Band bottom of a square array of antidots with plane group p4mm

A particle in the infinite continuum has H = −∇²/(4π²) + V. The cell is spanned by perpendicular vectors of length 1. With centres in fractional coordinates, V = 2.5 in a disc of radius 0.35 centred at (1/2, 1/2); and V = 0 elsewhere. Bound its least energy E₀.

Bounds are rounded outwards (lower ones down, upper ones up), and each term in a sum's upper bound is rounded up. Percentage widths come from the printed numbers.

The discs fill f = π×0.35² ≈ 0.38485 of the cell. So ⟨V⟩ ≈ 0.9621, its variance is σ² ≈ 1.4796, and 0 ≤ E₀ ≤ 0.963. Wave vectors are listed in the reciprocal basis, so exp(2πi G·r) is periodic for integers G = (h, j), and |G|² = h² + j². The ground state is periodic, and every wave but the constant has kinetic energy t = |G|² ≥ 1. Temple's bound is ⟨V⟩ − σ²/(1 − ⟨V⟩) ≥ −38.1, no better than min V. Capping all those t at 1 lowers H to 1 + V minus the projector on the constant. So E is a lower bound if 1 + V − E is positive, with harmonic mean at least 1. At E = 0.3 that mean is 1/(0.38485/3.2 + 0.61515/0.7) ≈ 1.0009.

The Fourier coefficients are V(G) = V f F S, where F = 2J₁(x)/x at x = 2π|G| × radius, and S is the mean of exp(−2πi G·r) over the centres. Let w sum |V(G)|² over a set of equivalent G, so that by Parseval the w total σ². Off the constant, H ≥ t, so by the Schur complement any E below 1 with Σ w/(t − E) ≤ ⟨V⟩ − E is a lower bound. Try E = −0.053, with F and w calculated from unrounded values:

G | count | t | x | F | S | w | w/(t + 0.053) ≤
(1, 0) | 4 | 1 | 2.20 | 0.506 | −1 | 0.9470 | 0.8994
(1, 1) | 4 | 2 | 3.11 | 0.191 | 1 | 0.13508 | 0.0658
(2, 0) | 4 | 4 | 4.40 | −0.092 | 1 | 0.0313 | 0.0078
(2, 1) | 8 | 5 | 4.92 | −0.129 | −1 | 0.1232 | 0.0244
(2, 2) | 4 | 8 | 6.22 | −0.073 | 1 | 0.0199 | 0.0025
(3, 0) | 4 | 9 | 6.60 | −0.038 | −1 | 0.00538 | 0.0006
(3, 1) | 8 | 10 | 6.95 | −0.005 | 1 | 0.000209 | 0.0001
(3, 2) | 8 | 13 | 7.93 | 0.056 | −1 | 0.0236 | 0.0019

The remaining 0.194, or 13% of σ², has t ≥ 16 and adds at most 0.0121. The total, 1.0146, is under ⟨V⟩ − E ≥ 1.0151, so E₀ ≥ −0.053, which is worse than 0.3, and even than min V.

Now keep all waves below t = Λ, and write [g] for a function's matrix in them. Schur's bound subtracts ([V²] − [V]²)/(Λ − E) from [V]. Capping the kinetic energy at Λ replaces [V] by [1/(Λ + V − E)]⁻¹ − Λ + E, since a positive g is at least [1/g]⁻¹. Either way, E is a lower bound if t plus that matrix has no eigenvalue below E.

waves | Λ | Ritz (upper) | Schur | capped | width/(⟨V⟩ − E₀) | time
1 | 1 | 0.97 | −0.24 | 0.30 | 120% | 2 ms
9 | 4 | 0.437 | 0.347 | 0.380 | 10% | 3 ms
21 | 8 | 0.409 | 0.392 | 0.394 | 2.7% | 3 ms
69 | 25 | 0.4058 | 0.4023 | 0.4025 | 0.59% | 7 ms
193 | 64 | 0.40466 | 0.40391 | 0.40392 | 0.13% | 36 ms
593 | 193 | 0.40444 | 0.40429 | 0.40429 | 0.027% | 0.5 s

So 0.40429 ≤ E₀ ≤ 0.40444. From 69 waves on, the width falls about as Λ^−1.5. The Ritz state has kinetic energy 0.24, and 6.4% of its weight in the discs, which fill 38%.

Second-order perturbation theory has Σw/t ≈ 0.9470 + 0.0675 + 0.0078 + 0.0246 + 0.0025 + 0.0006 + 2×10⁻⁵ + 0.0018, plus at most 0.0122. Its energy, in [−0.102, −0.089], is provably too low.

At other strengths:

V scaled by | ⟨V⟩ | capped, one wave | E₀ from 193 waves
−1 | −0.962 | −1.985 | [−1.8212, −1.8203]
0.25 | 0.241 | 0.164 | [0.1836, 0.1837]
1 | 0.962 | 0.300 | [0.40392, 0.40466]
4 | 3.848 | 0.361 | [0.5904, 0.5945]